A sum of squares for two coupled anharmonic coordinates

(a) A particle in two dimensions has H = −∇² + V with V = x⁴/2 + y⁴/2 − x²y − x²/4 (ħ²/2m = 1). E₀ is its lowest energy. Enclose E₀ between a sum of squares and a Gaussian.
(b) As in (a), with V = 2x⁴ + y⁴/2 − x²y − x²/4.
(c) As in (a), with V = 4x⁴ + y⁴/2 − x²y − x²/4.

Bounds are rounded outwards (lower ones down, upper ones up). Gaps and percentages come from the rounded numbers as printed.

(a) For any real vector field W, H = ΣAᵢ†Aᵢ + U with Aᵢ = ∂ᵢ + Wᵢ and U = V + div W − |W|². So E₀ ≥ min U.

W = (x/2, y/2) has div W = 1 and |W|² = x²/4 + y²/4, so
  U = x⁴/2 + y⁴/2 − x²y − x²/2 − y²/4 + 1
    = (1/2)(x² − y²/2 − 1)² + (3/8)(y² − 1)² + (1/2)(xy − x)² + 1/8
and E₀ ≥ 1/8 > 0.12.

W = (x/3, 2y/3 − 1/3) has div W = 1 and |W|² = x²/9 + 4y²/9 − 4y/9 + 1/9, so
  U = x⁴/2 + y⁴/2 − x²y − 13x²/36 − 4y²/9 + 4y/9 + 8/9
    = (1/2)(x² − y²/5 − 3y/5 − 101/180)² + (12/25)(y² − y/8 − 227/288)² + (1/5)(xy − x)² + (1/80)(y + 19/36)² + 557/1296
and E₀ ≥ 557/1296 > 0.42.

W = (x/2, y − x²/2) has div W = 3/2 and |W|² = x⁴/4 − x²y + x²/4 + y², so
  U = x⁴/4 + y⁴/2 − x²/2 − y² + 3/2
    = (1/4)(x² − 1)² + (1/2)(y² − 1)² + 3/4
and E₀ ≥ 3/4 = 0.75.

Upper bound. Let ψ² be Gaussian with variances (α, β) and mean (0, y₀), so that its kinetic energy is 1/(4α) + 1/(4β). Here ⟨V⟩ = 3α²/2 + y₀⁴/2 + 3y₀²β + 3β²/2 − y₀α − α/4. With α = 1/2, β = 1/2 and y₀ = 1/4, E₀ ≤ (1/2 + 1/2) + (3/8 + 241/512 − 1/8 − 1/8) = 817/512 < 1.60.

So 0.75 ≤ E₀ ≤ 1.60, a gap of 46% of the zero-point energy (1.83). Numerically (uncertified) E₀ ≈ 1.479. On the same scale the lower bounds 0.12, 0.42 and 0.75 miss it by 74%, 58% and 40%, and the upper by 6.6%.

(b) W = (2x/3, 2y/3) has div W = 4/3 and |W|² = 4x²/9 + 4y²/9, so
  U = 2x⁴ + y⁴/2 − x²y − 25x²/36 − 4y²/9 + 4/3
    = 2(x² − y/4 − 25/144)² + (1/2)(y² − 7/9)² + (5/24)(y − 5/12)² + 1211/1296
and E₀ ≥ 1211/1296 > 0.93.

W = (x, 2y/3 − 1/6) has div W = 5/3 and |W|² = x² + 4y²/9 − 2y/9 + 1/36, so
  U = 2x⁴ + y⁴/2 − x²y − 5x²/4 − 4y²/9 + 2y/9 + 59/36
    = 2(x² − y²/24 − y/6 − 17/48)² + (143/288)(y² − 4y/143 − 193/286)² + (1/6)(xy − x)² + (95/858)(y − 14/95)² + 7931/6840
and E₀ ≥ 7931/6840 > 1.15.

W = (6x/5, 4y/5 − 3x²/5) has div W = 2 and |W|² = 9x⁴/25 − 24x²y/25 + 36x²/25 + 16y²/25, so
  U = 41x⁴/25 + y⁴/2 − x²y/25 − 169x²/100 − 16y²/25 + 2
    = (41/25)(x² − y/82 − 171/328)² + (1/2)(y² − 33/50)² + x²/50 + (81/4100)(y − 19/36)² + 26619/20000
and E₀ ≥ 26619/20000 > 1.33.

Upper bound. Here ⟨V⟩ = 6α² + y₀⁴/2 + 3y₀²β + 3β²/2 − y₀α − α/4. With α = 1/4, β = 1/2 and y₀ = 1/8, E₀ ≤ (1 + 1/2) + (3/8 + 3265/8192 − 1/32 − 1/16) = 17857/8192 < 2.18.

So 1.33 ≤ E₀ ≤ 2.18, a gap of 40% of the zero-point energy (2.12). Numerically (uncertified) E₀ ≈ 2.079. On the same scale the lower bounds 0.93, 1.15 and 1.33 miss it by 54%, 44% and 35%, and the upper by 4.8%.

(c) W = (x, y) has div W = 2 and |W|² = x² + y², so
  U = 4x⁴ + y⁴/2 − x²y − 5x²/4 − y² + 2
    = 4(x² − y²/16 − 7/32)² + (31/64)(y² − 71/62)² + (1/2)(xy − x)² + 291/248
and E₀ ≥ 291/248 > 1.17.

W = (3x/2, y/2) has div W = 2 and |W|² = 9x²/4 + y²/4, so
  U = 4x⁴ + y⁴/2 − x²y − 5x²/2 − y²/4 + 2
    = 4(x² − y/8 − 5/16)² + (1/2)(y² − 3/4)² + (7/16)(y − 5/14)² + 285/224
and E₀ ≥ 285/224 > 1.27.

W = (4x/3, 2y/3 − 1/6) has div W = 2 and |W|² = 16x²/9 + 4y²/9 − 2y/9 + 1/36, so
  U = 4x⁴ + y⁴/2 − x²y − 73x²/36 − 4y²/9 + 2y/9 + 71/36
    = 4(x² − y/8 − 73/288)² + (1/2)(y² − 11/18)² + (5/48)(y − 3/20)² + 6593/4320
and E₀ ≥ 6593/4320 > 1.52.

W = (3x/2, 3y/4 − x²/2) has div W = 9/4 and |W|² = x⁴/4 − 3x²y/4 + 9x²/4 + 9y²/16, so
  U = 15x⁴/4 + y⁴/2 − x²y/4 − 5x²/2 − 9y²/16 + 9/4
    = (15/4)(x² − y²/30 − 11/30)² + (119/240)(y² − 157/238)² + (1/4)(xy − x/2)² + 3x²/16 + 11653/7616
and E₀ ≥ 11653/7616 > 1.53.

Upper bound. Here ⟨V⟩ = 12α² + y₀⁴/2 + 3y₀²β + 3β²/2 − y₀α − α/4. With α = 1/5, β = 2/5 and y₀ = 0, E₀ ≤ (5/4 + 5/8) + (12/25 + 6/25 − 1/20) = 509/200 < 2.55.

So 1.53 ≤ E₀ ≤ 2.55, a gap of 41% of the zero-point energy (2.47). Numerically (uncertified) E₀ ≈ 2.452. On the same scale the lower bounds 1.17, 1.27, 1.52 and 1.53 miss it by 52%, 48%, 38% and 37%, and the upper by 4.0%.